Weighted clusters for the SU(3) Heisenberg model on the bond-decorated honeycomb lattice

SU(3) spins, each with three colours, sit on the infinite honeycomb lattice with an extra site on every bond. Its 2D cell has five sites (A1, A2, B1 to B3), and B2(−1,0) is B2 shifted by (−1,0) cells. Each cell's six bonds are equivalent, with J = 1: A1–B1, A1–B2(−1,0), A1–B3(0,−1), A2–B1, A2–B2, A2–B3.
H = Σ J Pᵢⱼ counts each bond once. Pᵢⱼ swaps two sites' colours. Bound the ground-state energy per site, e.

Bounds are rounded outwards (lower ones down, upper ones up). Unless stated otherwise, gaps and percentages come from the printed numbers.

Let p be the mean of ⟨P⟩ over the bonds. Then e = 1.2 p. The contents of Young diagrams with at most three rows show 3p ≥ −2 on a three-arm star (A1, B1, B2(−1,0), B3(0,−1)). Multiplying by 0.4 gives e ≥ −0.8000.

Any state bounds e from above. These repeat a unit along the given cell vectors, perhaps with commuting or disjoint gates on top, so that interval arithmetic can evaluate them on the infinite lattice.
optimized unit | repeated by | e ≤
five unentangled spins | (1,0) (0,1) | 10⁻⁶
one 9-site and one 6-site cluster | (1,0) (1,−3) | −0.5594
two 10-site clusters joined by five 3-site gates | (2,−2) (1,1) | −0.6182

For Anderson's cluster bound, spread one cell's total coupling, 6 for p, over the matching terms in a cluster, to make an operator W. Averaged over its symmetry copies, ⟨W⟩ = 5e in the ground state, so e ≥ λ/5 for its lowest eigenvalue λ. The weights can be tuned, and other terms added with weights that cancel over equivalent places, since neither changes that average. These are five of 17 clusters tried with tuned weights, each the best trade-off of bound and simplicity in its size range, except III, picked as a weaker contrast:
I, A1 with its three neighbours and one further site: A1, B1, A2, B2(−1,0), B3(0,−1)
II, A1 with its three neighbours and three further sites: A1, B1, B2(−1,0), B3(0,−1), A2, A2(−1,0), A2(0,−1)
III, B1 with its two neighbours and four further sites: B1, A1, A2, B2, B3, B2(−1,0), B3(0,−1)
IV, B1 with its two neighbours and six further sites: B1, A1, A2, B2(−1,0), B3(0,−1), B2, B3, A1(1,0), A1(0,1)
V, A1 with its three neighbours and seven further sites: A1, B1, A2, B2(−1,0), B3(0,−1), A2(−1,0), A2(0,−1), B1(−1,0), B1(0,−1), B2(0,−1), B3(−1,0)

The table has certified lower bounds on e, with the number of free weights in brackets. The gap is from a row's best bound to the best trial state's energy, relative to 1.0182, that state's depth below the infinite-temperature energy 0.4.
cluster | sites | bonds | equal weights | tuned weights | added pair terms | added three-site terms | gap | seconds
I | 5 | 4 | −0.8710 | −0.7768 (2) | −0.7705 (3) | −0.7705 (4) | 15% | 0.1
II | 7 | 6 | −0.8597 | −0.7586 (1) | none free | none free | 14% | 0.2
III | 7 | 6 | −0.7925 | −0.7627 (1) | −0.7575 (2) | −0.7574 (3) | 14% | 0.2
IV | 9 | 8 | −0.8085 | −0.7406 (4) | −0.7334 (12) | −0.7250 (32) | 10% | 2
V | 11 | 10 | −0.8057 | −0.7256 (5) | −0.7214 (19) | not run | 10% | 5
On V, tuned weights close 43% of the gap from −0.8057 and added pair terms 2.2%.

Number the sites of V from 1 to 11. Each row's terms share its weight evenly.
for | terms | equal weight | mean in a ground state of that W | tuned weight
p | 1–2 | 0.6 | −0.199 | 0.993
p | 1–4, 1–5 | 1.2 | −0.819 | 2.347
p | 2–3 | 0.6 | −0.940 | 0.211
p | 4–6, 5–7 | 1.2 | −0.159 | 1.333
p | 6–8, 7–9 | 1.2 | −0.905 | 0.558
p | 6–11, 7–10 | 1.2 | −0.905 | 0.558
Equal weights let p be −0.940 on 2–3 but −0.159 on the equivalent 4–6. Tuning gives these two terms the weights 0.21 and 0.67, and both means become −0.605 in a mixture of the tuned W's lowest states. For the Young diagrams [4,4,3], [5,3,3], [6,3,2], [5,4,2], [5,5,1], W's lowest levels are −3.6282, −3.6278, −3.4951, −3.4560, −3.1533, and no other sector goes below the least of them. With these rounded weights, interval Cholesky factorization proves W ≥ −3.6282, so e ≥ −0.7257. The table's −0.7256 comes from a separate certificate, with the weights tuned to seven decimals.

That optimum still tells apart operators that the lattice makes equivalent. Added terms equalize the sets (a), (b) and (c) in turn, each the best of up to four tried, using nine of the 14 further free weights.
set | added terms | mean just before its turn | weight
(a) | P on 2–4, 2–5 | 0.144 | 0.316
(a) | P on 4–5 | 0.132 | 0.116
(a) | P on 4–8, 5–9 | 0.148 | −0.17
(a) | P on 4–11, 5–10 | 0.148 | −0.17
(a) | P on 8–11, 9–10 | −0.010 | −0.092
(b) | P on 1–8, 1–9 | 0.442 | −0.097
(b) | P on 1–10, 1–11 | 0.441 | −0.097
(b) | P on 2–6, 2–7 | 0.472 | 0.086
(b) | P on 3–4, 3–5 | 0.525 | 0.054
(b) | P on 4–7, 5–6 | 0.452 | 0.054
(c) | P on 3–6, 3–7 | 0.174 | −0.055
(c) | P on 6–7 | 0.264 | 0.055
The six earlier weights are now 0.917, 2.009, 0.29, 1.448, 0.668, 0.668. With this rounding, W ≥ −3.6176, so e ≥ −0.7236, a gain of 0.0021. With unrounded weights, the three steps bring 50%, 26% and 24% of the gain. The table's −0.7214 comes from a separate certificate, with all 19 free weights tuned to seven decimals.

The best lower bound is the table's entry for V with added pair terms, whose certificate isn't printed. So −0.7214 ≤ e ≤ −0.6182, which is 0.6182 to 0.7214 below the unentangled state's 0. Diagonalizing 10 sites with periods (1,0) (1,−2) gives an uncertified −0.6389.